Effective mass along ∇y from the ground state's density, in a body-centred orthorhombic lattice with space group I2₁2₁2₁

In the infinite continuum, H = −∇² + (∇²√ρ)/√ρ has ground state √ρ, where

ρ = 1 − 0.25 C₁ + 0.35 C₂ + 0.5 C₃
C₁ = sin x cos y
C₂ = sin y cos z
C₃ = cos x cos 2y sin z

The coordinates are the phases of the reciprocal basis vectors, in which ∇² = ∂x² + 0.75∂y² + 1.25∂z². For small k along ∇y the lowest band is φ|k|². Bound φ = m/m*, which is also a mean-field condensate's superfluid fraction at this density.

Bounds are rounded outwards (lower ones down, upper ones up). Percentages come from the printed numbers.

For periodic u, the state √ρ exp(iκ(y + u)) has energy κ²J, where J = ⟨ρ|∇(y + u)|²⟩ is a mean over the cell. The best u is exact to order κ², so φ = min J/0.75. Subdividing the cell proves 0.38 ≤ ρ ≤ 1.62, so φ ≥ 0.38. By Cauchy–Schwarz, any conserved current also gives a lower bound. A uniform one gives φ ≥ 1/⟨1/ρ⟩ ≥ 0.91, and straight streamlines (Leggett) the mean of each line's harmonic mean, φ ≥ 0.91. At fixed y, ρ averages to 1, so no u(y) improves on φ ≤ 1.

Any u has a residual r = ∇·ρ∇(y + u), and correcting it would lower J by exactly ⟨r (−∇·ρ∇)⁻¹ r⟩. Replacing ρ there by its extremes puts the minimum between J − R/0.38 and J − R/1.62, where R = ⟨r (−∇²)⁻¹ r⟩. These 16 waves are needed, with −∇²f = tf:

wave | t | mean square
f₁ = sin x sin y | 1.75 | 1/4
f₂ = cos y cos z | 2 | 1/4
f₃ = cos x sin 2y sin z | 5.25 | 1/8
f₄ = sin x cos z | 2.25 | 1/4
f₅ = sin 2y | 3 | 1/2
f₆ = sin x cos 2y cos z | 5.25 | 1/8
f₇ = sin 2x sin y sin z | 6 | 1/8
f₈ = cos x cos y sin 2z | 6.75 | 1/8
f₉ = cos 2x sin 2y | 7 | 1/4
f₁₀ = sin 2y cos 2z | 8 | 1/4
f₁₁ = sin 2x sin 3y sin z | 12 | 1/8
f₁₂ = sin 4y | 12 | 1/2
f₁₃ = cos x cos 3y sin 2z | 12.75 | 1/8
f₁₄ = cos 2x sin 4y | 16 | 1/4
f₁₅ = sin 4y cos 2z | 17 | 1/4
f₁₆ = cos 2x sin 4y cos 2z | 21 | 1/8

∇y·∇C₁ = −0.75 f₁, ∇y·∇C₂ = 0.75 f₂ and ∇y·∇C₃ = −1.5 f₃. So u = 0 has r = 0.1875 f₁ + 0.2625 f₂ − 0.75 f₃ and R = 0.1875²×(1/4)/1.75 + 0.2625²×(1/4)/2 + 0.75²×(1/8)/5.25 ≈ 0.02703, giving 0.905 ≤ φ ≤ 0.978, which gains nothing from below. Next vary u in f₁, f₂ and f₃.

−∇·(C₁∇f₁) = (3/8) f₅ − (7/8) f₉
−∇·(C₂∇f₁) = (1/2) f₄ − (5/4) f₆
−∇·(C₃∇f₁) = −(5/16) f₇ + (17/16) f₁₁
−∇·(C₁∇f₂) = (5/8) f₄ + (11/8) f₆
−∇·(C₂∇f₂) = (3/8) f₅ + f₁₀
−∇·(C₃∇f₂) = (7/16) f₈ + (19/16) f₁₃
−∇·(C₁∇f₃) = (19/16) f₇ + (31/16) f₁₁
−∇·(C₂∇f₃) = (5/4) f₈ − 2 f₁₃
−∇·(C₃∇f₃) = (3/4) f₁₂ + f₁₄ − (17/16) f₁₅ − (21/16) f₁₆

With coefficients c₁, c₂ and c₃, J = 0.75 − 0.09375 c₁ − 0.13125 c₂ + 0.1875 c₃ + 0.4375 c₁² + 0.5 c₂² + 0.65625 c₃². Near its minimum, u = 0.11 f₁ + 0.13 f₂ − 0.14 f₃ has J ≈ 0.72298 and
r = −0.005 f₁ + 0.0025 f₂ − 0.015 f₃ + 0.0010625 f₄ − 0.00675 f₅ + 0.0928125 f₆ − 0.024375 f₇ + 0.0328125 f₈ − 0.0240625 f₉ − 0.0455 f₁₀ − 0.12625 f₁₁ + 0.0525 f₁₂ − 0.1751875 f₁₃ + 0.07 f₁₄ − 0.074375 f₁₅ − 0.091875 f₁₆.
Then R ≈ 0.00113 (its largest parts being 27% from f₁₃, 18% from f₆ and 15% from f₁₁), so 0.9600 ≤ φ ≤ 0.9631. The best u has the symmetry of ∇y·∇ρ, and all such waves up to a cutoff give:

symmetrized waves in u | J/0.75 ≤ | φ ≥ | φ ≤ | width/(1 − φ) | time
6 with t ≤ 5.25 | 0.9637 | 0.9603 | 0.9629 | 6.9% | 0.9 ms
14 with t ≤ 8 | 0.9636 | 0.9605 | 0.9629 | 6.4% | 5 ms
32 with t ≤ 14.75 | 0.96267 | 0.96170 | 0.96245 | 2.0% | 4 ms
71 with t ≤ 24.75 | 0.962308 | 0.962195 | 0.962281 | 0.23% | 5 ms
157 with t ≤ 44 | 0.9622612 | 0.9622534 | 0.9622594 | 0.016% | 5 ms
348 with t ≤ 74 | 0.96225786 | 0.96225738 | 0.96225775 | 0.00098% | 10 ms

So 1.03922259 ≤ m*/m ≤ 1.03922300. Second order in ρ − 1 gives 1 − 0.02703/0.75, which is provably too high, by about 4.5% of 1 − φ. Along ∇x, φ lies in [0.9844, 0.9845], so that direction is lighter. Along ∇z, φ lies in [0.9720, 0.9721], so that direction is lighter.

Changing the modulation gives:

ρ | second order | certified φ
1 − 0.125 C₁ + 0.175 C₂ + 0.25 C₃ | 0.9910 | [0.9908, 0.9909]
1 + 0.35 C₂ + 0.5 C₃ | 0.9707 | [0.9695, 0.9696]
1 − 0.25 C₁ + 0.5 C₃ | 0.9754 | [0.9746, 0.9747]
1 − 0.25 C₁ + 0.35 C₂ | 0.9818 | [0.9814, 0.9815]